Superlattice of three kinds of layer, with ε₁, ε₂, ε₃, ε₄, ε₅, ε₆ and ε₇

An infinite stack has layers of kinds A, B and C. A bracket is 1 if the layers that end at i match it, forwards or backwards, and 0 otherwise, where a dot matches any layer. The energy is the sum over i of w = ε₁[C] + ε₂[AB] + ε₃[AC] + ε₄[BC] + ε₅[A.A] + ε₆[A.B] + ε₇[ABA]. Bound the least energy per layer, E₀, over all sequences, for (ε₁, ε₂, ε₃, ε₄, ε₅, ε₆, ε₇) = (6, 4, −5, −5, 3, −4, 1), (8, −7, −4, −8, 7, 3, 2) and (−2, 1, −2, 4, 1, 4, 1).

A sequence is a walk v → v′ on 9 states, the last two symbols, and w(x) is the cost of appending x. For any function u, u(v′) − u(v) telescopes, so E₀ ≥ min [w + u(v′) − u(v)] over all steps. Any cycle's mean cost is an upper bound, and the best u reaches the minimum mean cycle.

For (6, 4, −5, −5, 3, −4, 1), no step is cheaper than appending B to AC, so E₀ ≥ −5 − 4 = −9. Let fₖ(v) = min [w + fₖ₋₁(v′)], with f₀ = 0, be the least cost of k steps from v.

v | w(A) | w(B) | w(C) | f₁ | f₂ | f₃ | f₄
AA | 3 | 0 | 1 | 0 | −8 | −8 | −16
AB | 8 | −4 | 1 | −4 | −8 | −12 | −16
AC | −2 | −9 | 6 | −9 | −9 | −17 | −17
BA | −4 | 4 | 1 | −4 | −8 | −12 | −16
BB | 0 | 0 | 1 | 0 | −8 | −8 | −16
BC | −9 | −5 | 6 | −9 | −9 | −17 | −17
CA | 0 | 4 | 1 | 0 | −8 | −8 | −16
CB | 4 | 0 | 1 | 0 | −8 | −8 | −16
CC | −5 | −5 | 6 | −5 | −5 | −13 | −13

Cutting the walk into free pieces of k steps gives E₀ ≥ min fₖ/k = −9, −9/2, −17/3, −17/4. Karp's algorithm finds the cycle (ACBC), which gives E₀ ≤ −4, leaving gaps of 50%, 5.0%, 17%, 2.5%. Gaps are relative to the full range of the energy per layer, from the minimum to the maximum mean cycle, 10. Take u = min [fₖ + 4k] over k = 0 to 4. Then no excess Δ = w + u(v′) − u(v) + 4 is negative:

v | u | Δ(A) | Δ(B) | Δ(C)
AA | 0 | 7 | 4 | 0
AB | 0 | 12 | 0 | 0
AC | −5 | 7 | 0 | 14
BA | 0 | 0 | 8 | 0
BB | 0 | 4 | 4 | 0
BC | −5 | 0 | 4 | 14
CA | 0 | 4 | 8 | 0
CB | 0 | 8 | 4 | 0
CC | −1 | 0 | 0 | 10

Δ vanishes along BC → CA → AC → CB → BC, which repeats (ACBC), so E₀ = (ε₁ + ε₃ + ε₄ + ε₆)/2 = −4. No other cycle ties. A cheapest fault, …(ACBC) BC (ACBC)…, pays 4 on BC → CB. Now vary ε₂ alone. As E₀ is concave, certificates at the crossings and limits (not shown) prove the whole table.

a ground state | E₀ | range
(AB) | 2 + ε₂ | ε₂ ≤ −14
(ABB) | (2ε₂ − 8)/3 | −14 ≤ ε₂ ≤ −8
(AABB) | (ε₂ − 8)/2 | −8 ≤ ε₂ ≤ 0
(ACBC) | −4 | ε₂ ≥ 0

For (8, −7, −4, −8, 7, 3, 2), no step is cheaper than appending B to BC, so E₀ ≥ −8.

v | w(A) | w(B) | w(C) | f₁ | f₂ | f₃ | f₄
AA | 7 | −4 | 4 | −4 | −4 | −12 | −19
AB | 2 | 3 | 0 | 0 | −8 | −15 | −22
AC | 3 | −5 | 8 | −5 | −12 | −19 | −20
BA | 3 | −7 | 4 | −7 | −7 | −15 | −22
BB | −4 | 0 | 0 | −4 | −11 | −15 | −22
BC | −1 | −8 | 8 | −8 | −15 | −22 | −23
CA | 0 | −7 | 4 | −7 | −7 | −15 | −22
CB | −7 | 0 | 0 | −7 | −14 | −15 | −22
CC | −4 | −8 | 8 | −8 | −15 | −22 | −23

So E₀ ≥ min fₖ/k = −8, −15/2, −22/3, −23/4. Karp's algorithm finds the cycle (ABCB), which gives E₀ ≤ −11/2, leaving gaps of 19%, 15%, 14%, 1.9%. Gaps are relative to the full range, 27/2. Take u = min [fₖ + (11/2)k] over k = 0 to 4. Then no excess Δ = w + u(v′) − u(v) + 11/2 is negative:

v | u | Δ(A) | Δ(B) | Δ(C)
AA | 0 | 25/2 | 3/2 | 7
AB | 0 | 6 | 17/2 | 0
AC | −5/2 | 19/2 | 0 | 21/2
BA | −3/2 | 10 | 0 | 17/2
BB | 0 | 0 | 11/2 | 0
BC | −11/2 | 17/2 | 0 | 27/2
CA | −3/2 | 7 | 0 | 17/2
CB | −3 | 0 | 17/2 | 3
CC | −11/2 | 11/2 | 0 | 27/2

Δ vanishes along CB → BA → AB → BC → CB, which repeats (ABCB), so E₀ = (ε₁ + 2ε₂ + 2ε₄)/4 = −11/2. No other cycle ties. A cheapest fault, …(ABCB) CB (ABCB)…, pays 3 on CB → BC. Now vary ε₆ alone.

a ground state | E₀ | range
(AABB) | (2ε₆ − 7)/2 | ε₆ ≤ −7/2
(ABB) | (2ε₆ − 14)/3 | −7/2 ≤ ε₆ ≤ −5/4
(ABCB) | −11/2 | ε₆ ≥ −5/4

For (−2, 1, −2, 4, 1, 4, 1), no step is cheaper than appending C to AA, so E₀ ≥ −2 − 2 = −4.

v | w(A) | w(B) | w(C) | f₁ | f₂ | f₃ | f₄
AA | 1 | 5 | −4 | −4 | −6 | −9 | −12
AB | 3 | 4 | 2 | 2 | −1 | −3 | −6
AC | −1 | 8 | −2 | −2 | −5 | −8 | −10
BA | 4 | 1 | −4 | −4 | −6 | −9 | −12
BB | 5 | 0 | 2 | 0 | 0 | −2 | −6
BC | 2 | 4 | −2 | −2 | −4 | −8 | −10
CA | 0 | 1 | −4 | −4 | −6 | −9 | −12
CB | 1 | 0 | 2 | 0 | −3 | −5 | −8
CC | −2 | 4 | −2 | −2 | −6 | −8 | −11

So E₀ ≥ min fₖ/k = −4, −3, −3, −3. Karp's algorithm finds the cycle (ACC), which gives E₀ ≤ −8/3, leaving gaps of 19%, 4.7%, 4.7%, 4.7%. Gaps are relative to the full range, 43/6. Take u = min [fₖ + (8/3)k] over k = 0 to 4. Then no excess Δ = w + u(v′) − u(v) + 8/3 is negative:

v | u | Δ(A) | Δ(B) | Δ(C)
AA | −4/3 | 11/3 | 9 | 0
AB | 0 | 13/3 | 20/3 | 14/3
AC | 0 | 1/3 | 32/3 | 0
BA | −4/3 | 20/3 | 5 | 0
BB | 0 | 19/3 | 8/3 | 14/3
BC | 0 | 10/3 | 20/3 | 0
CA | −4/3 | 8/3 | 5 | 0
CB | 0 | 7/3 | 8/3 | 14/3
CC | −2/3 | 0 | 22/3 | 2/3

Δ vanishes along CC → CA → AC → CC, which repeats (ACC), so E₀ = (2ε₁ + 2ε₃)/3 = −8/3. No other cycle ties. A cheapest fault, …(ACC) ACACC (ACC)…, pays 1/3 on AC → CA. Now vary ε₅ alone.

a ground state | E₀ | range
(A) | ε₅ | ε₅ ≤ −6
(AC) | (ε₅ − 6)/2 | −6 ≤ ε₅ ≤ 2/3
(ACC) | −8/3 | ε₅ ≥ 2/3